Free energy of the spin-½ transverse-field Ising ferromagnet on the NbO net at T = 3

The infinite NbO net has sites A, B and C in each cell (x,y,z). The bonds are A–B, A–B(−1,−1,0), A–C, A–C(−1,0,−1), B–C(0,1,0), B–C(0,0,−1) and their translates, where a bare letter means cell 0. Each site has Pauli matrices X, Y, Z, and H is the sum of −XᵢXⱼ over bonds and −3 Zᵢ over sites. Bound f = −T ln tr e^(−H/T) per site.

Bounds are rounded outwards (lower ones down, upper ones up). Gaps and their scale Δ come from the printed numbers, and Δ is rounded up.

Cover the lattice with copies of a tile of N sites. The product of their Gibbs states gives Nf ≤ −T ln tr e^(−H_tile/T) + ⟨cut bonds⟩ (Gibbs–Bogoliubov). For a lower bound, put bonds related by H's symmetries in one class, and divide each coupling in the tile by the share of its class that the tiles keep. H is then the mean of that tiling's symmetric images, and as f is concave in H, Nf is at least the scaled tile's free energy.

The tile 1 = A, 2 = B, 3 = C has these levels.
even number of ↓: on ↑↑↑, ↑↓↓, ↓↑↓, ↓↓↑, [−9, 0, −1, −1; 0, 3, −1, −1; −1, −1, 3, 0; −1, −1, 0, 3] gives −9.167, 1.676, 3, 4.490
odd number of ↓: on ↑↑↓, ↑↓↑, ↓↑↑, ↓↓↓, [−3, 0, −1, −1; 0, −3, −1, −1; −1, −1, −3, 0; −1, −1, 0, 9] gives −4.490, −3, −1.676, 9.167
With them unrounded, the trace is e^(3.056) + e^(1.50) + e^(1) + e^(0.56) + e^(−0.56) + … ≈ 31.3775, and the cut bonds average zero, so f ≤ −3.4460. Scaling 1–2, 1–3 by 3 makes the trace e^(3.4940) + e^(2.604) + e^(1) + e^(0.11) + e^(−0.11) + … ≈ 51.63, so f ≥ −3.9442.

These are the bounds from the most compact tiles found, with times that leave out that search.
N | bonds kept | f ≥ | f ≤ | time
3 | 2 of 6 | −3.9442 | −3.4460 | 0.01 s
6 | 6 of 12 | −3.7769 | −3.4791 | 0.01 s
9 | 10 of 18 | −3.7397 | −3.4903 | 0.09 s

Now order the sites by z, then y, then x, then letter. Give each a shield, a few earlier sites, and let h be its bonds to earlier sites plus its field. By strong subadditivity, f is at least the mean over sites of ⟨h⟩ − T[S(site and shield) − S(shield)]. Each term alone is at least −T ln λmax(R), where R is e^(−h/T) traced over the site.
A has the earlier neighbours B(−1,−1,0), C(−1,0,−1), and R has eigenvalues 3.086 (×2), 3.627 (×2). Its shield then grows by B(0,−1,0), C(0,0,−1).
B has the earlier neighbours A, C(0,0,−1), and R has eigenvalues 3.086 (×2), 3.627 (×2). Its shield then grows by C(0,1,−1), C(1,1,−1).
C has the earlier neighbours A, B(0,−1,0), and R has eigenvalues 3.086 (×2), 3.627 (×2). Its shield then grows by C(−1,0,0), C(0,−1,0).
So −ln(3.627 × 3.627 × 3.627) gives f ≥ −3.87. The Markov entropy decomposition instead minimizes that mean over density matrices that agree wherever their images under H's symmetries overlap, with shields grown to k sites. Its gap to the best tiling's f ≤ −3.4903 is given relative to Δ = 1.53, the most that the best lower bound lets f lie below −T ln 2.
k | unknown averages | f ≥ | gap/Δ | time
2 | 12 | −3.7123 | 15% | 0.1 s
3 | 96 | −3.6225 | 8.6% | 0.5 s
4 | 447 | −3.5998 | 7.2% | 3 s

These are some uncertified averages in the density matrices that attain those bounds, with a dash where none of them holds the sites.
average | k = 2 | k = 3 | k = 4
⟨XX⟩ on A, B | 0.349 | 0.279 | 0.250
⟨Z⟩ on A | 0.648 | 0.682 | 0.693
⟨XX⟩ on A, B(0,−1,0) | 0.632 | 0.252 | 0.158
⟨XX⟩ on B(−1,−1,0), B(0,−1,0) | – | 0.235 | 0.183
⟨XX⟩ on C(−1,0,−1), B(0,−1,0) | – | 0.588 | 0.233
⟨XX⟩ on B(0,−1,0), C(−1,0,0) | – | 0.553 | 0.480

With translations as the only lattice symmetry, k = 3 gives −3.6591. For comparison, the high-temperature series −T ln 2 − (11/2)T⁻¹ + (155/12)T⁻³ is no bound. It is set beside the bounds on f here.
T | k = 3 ≥ | tiles ≤ | series
12 | −8.775 | −8.733 | −8.769
6 | −5.042 | −4.958 | −5.016
3 | −3.623 | −3.490 | −3.434
3/2 | −3.289 | −3.131 | −0.879
3/4 | −3.275 | −3.094 | 22.764